Local energies of the spin-1 XYZ chain

Each site n ∈ ℤ has a spin Sₙ of length 1 (ħ = 1), and

H = Σₙ [−SˣₙSˣₙ₊₁ − 0.25 SʸₙSʸₙ₊₁ − 0.8 SᶻₙSᶻₙ₊₁].

Bound the ground-state energy per site, e, by Barta's inequality with Jastrow functions.

Bounds are rounded outwards (lower ones down, upper ones and ⟨H⟩ up), but a fraction's decimal after ≈ is rounded to the nearest. Gaps come from the printed bounds.

No off-diagonal element in the z basis is positive. The ground state is then nonnegative, so for any ψ > 0, e is an average of the local energy Hψ/ψ per site over configurations, and at least its minimum. For spins of length s and z component m, put ψ = φ Π √binomial(2s, s + m). A step from m to m ± 1 then contributes s ∓ m in place of a square root. In patterns, +, 0 and − are m = 1, 0 and −1.

For φ = 1 the local energy is −1.55 on the repeated pattern +, −1 on 0, −0.45 on +−, −71/60 on ++0 and −1.275 on +++0, and a search of all patterns finds nothing lower than −1.55.

For φ = Πₙ u^((Sᶻₙ)²), lowering Sᶻₙ and lowering Sᶻₙ₊₁ multiplies φ by u^(−2Sᶻₙ − 2Sᶻₙ₊₁ + 2); lowering Sᶻₙ and raising Sᶻₙ₊₁, by u^(−2Sᶻₙ + 2Sᶻₙ₊₁ + 2) (with the values before the move).

pattern | local energy | at u = 7/6
+ | −0.8 − 0.75u⁻² | −1.3510
0 | −u² | −1.3611
+0 | −1 | −1.0000
+− | 0.8 − 1.25u⁻² | −0.1184
+000 | −0.5 − 0.5u² | −1.1806

Each piece of the local energy depends on at most two consecutive spins, so a configuration is a path through overlapping words, and the lowest is a cycle. The table shows a few, including the lowest from a search of them all, the pattern 0, so e ≥ −49/36 ≈ −1.3611.

For φ = Πₙ u^((Sᶻₙ)²) v^(SᶻₙSᶻₙ₊₁), lowering Sᶻₙ and lowering Sᶻₙ₊₁ multiplies φ by u^(−2Sᶻₙ − 2Sᶻₙ₊₁ + 2) v^(−Sᶻₙ₋₁ − Sᶻₙ − Sᶻₙ₊₁ − Sᶻₙ₊₂ + 1); lowering Sᶻₙ and raising Sᶻₙ₊₁, by u^(−2Sᶻₙ + 2Sᶻₙ₊₁ + 2) v^(−Sᶻₙ₋₁ + Sᶻₙ − Sᶻₙ₊₁ + Sᶻₙ₊₂ − 1).

pattern | local energy | at u = 13/12, v = 11/9
+ | −0.8 − 0.75u⁻²v⁻³ | −1.15001
0 | −0.625u²v⁻¹ − 0.375u²v | −1.1380
+0 | −0.375v⁻¹ − 0.625v | −1.0707
+− | 0.8 − 1.25u⁻²v³ | −1.1446

With words of four spins, the search finds no cycle below the pattern +, so e ≥ −1.1501.

For φ = Πₙ u^((Sᶻₙ)²) v^(SᶻₙSᶻₙ₊₁) w^(SᶻₙSᶻₙ₊₂), lowering Sᶻₙ and lowering Sᶻₙ₊₁ multiplies φ by u^(−2Sᶻₙ − 2Sᶻₙ₊₁ + 2) v^(−Sᶻₙ₋₁ − Sᶻₙ − Sᶻₙ₊₁ − Sᶻₙ₊₂ + 1) w^(−Sᶻₙ₋₂ − Sᶻₙ₋₁ − Sᶻₙ₊₂ − Sᶻₙ₊₃); lowering Sᶻₙ and raising Sᶻₙ₊₁, by u^(−2Sᶻₙ + 2Sᶻₙ₊₁ + 2) v^(−Sᶻₙ₋₁ + Sᶻₙ − Sᶻₙ₊₁ + Sᶻₙ₊₂ − 1) w^(−Sᶻₙ₋₂ + Sᶻₙ₋₁ − Sᶻₙ₊₂ + Sᶻₙ₊₃).

pattern | local energy | at u = 18/17, v = 5/4, w = 24/23
+ | −0.8 − 0.75u⁻²v⁻³w⁻⁴ | −1.088902
0 | −0.625u²v⁻¹ − 0.375u²v | −1.0861
+0 | −0.375v⁻¹w⁻² − 0.625vw⁻² | −0.9930
+− | 0.8 − 1.25u⁻²v³w⁻⁴ | −1.0368
+0− | 4/15 − (5/12)(u⁻²vw² + w) − 0.25v²w | −1.0816
+0−+−0+− | 0.0875 − 0.625u⁻²v² − 0.1875v² | −1.0765

With words of six spins, the search finds no cycle below the pattern +, so e ≥ −1.0890.

A matrix-product state of bond dimension 32 gives e ≤ −1.032. Each row below optimizes one factor for every product of z components of its type and of even degree. The factors printed above were simplified, so a row of the same type can do better. A gap is the distance to −1.032 as a fraction of |e| ≈ 1.032.

products | factors | e ≥ | gap | some lowest patterns | ⟨H⟩ in ψ | time
one site | 1 | −1.354 | 31% | +, 0 | −0.977 | 0.01 s
pairs, distance ≤ 1 | 2 | −1.146 | 11% | +, 0, +− | −1.0279 | 0.01 s
pairs, distance ≤ 2 | 3 | −1.086 | 5.2% | +, 0, +0− | −1.03122 | 0.02 s
pairs, distance ≤ 3 | 4 | −1.073 | 4.0% | +, 0, +− | −1.03147 | 0.05 s
pairs, distance ≤ 4 | 5 | −1.064 | 3.1% | +, 0, ++−− | not computed | 0.6 s
degree ≤ 4, distance ≤ 2 | 8 | −1.061 | 2.8% | +, 0, +00 | −1.03126 | 0.04 s
degree ≤ 4, distance ≤ 3 | 17 | −1.045 | 1.3% | +, +0, ++0− | −1.03194 | 0.3 s

So local energies and that state give −1.045 ≤ e ≤ −1.032. The lower bound comes from the optimized factors of the row “degree ≤ 4, distance ≤ 3”, by a separate certificate that is not printed. For comparison, locally translation-invariant density matrices on four spins give e ≥ −1.044 (0.07 s). Altogether, with those density matrices, −1.044 ≤ e ≤ −1.032.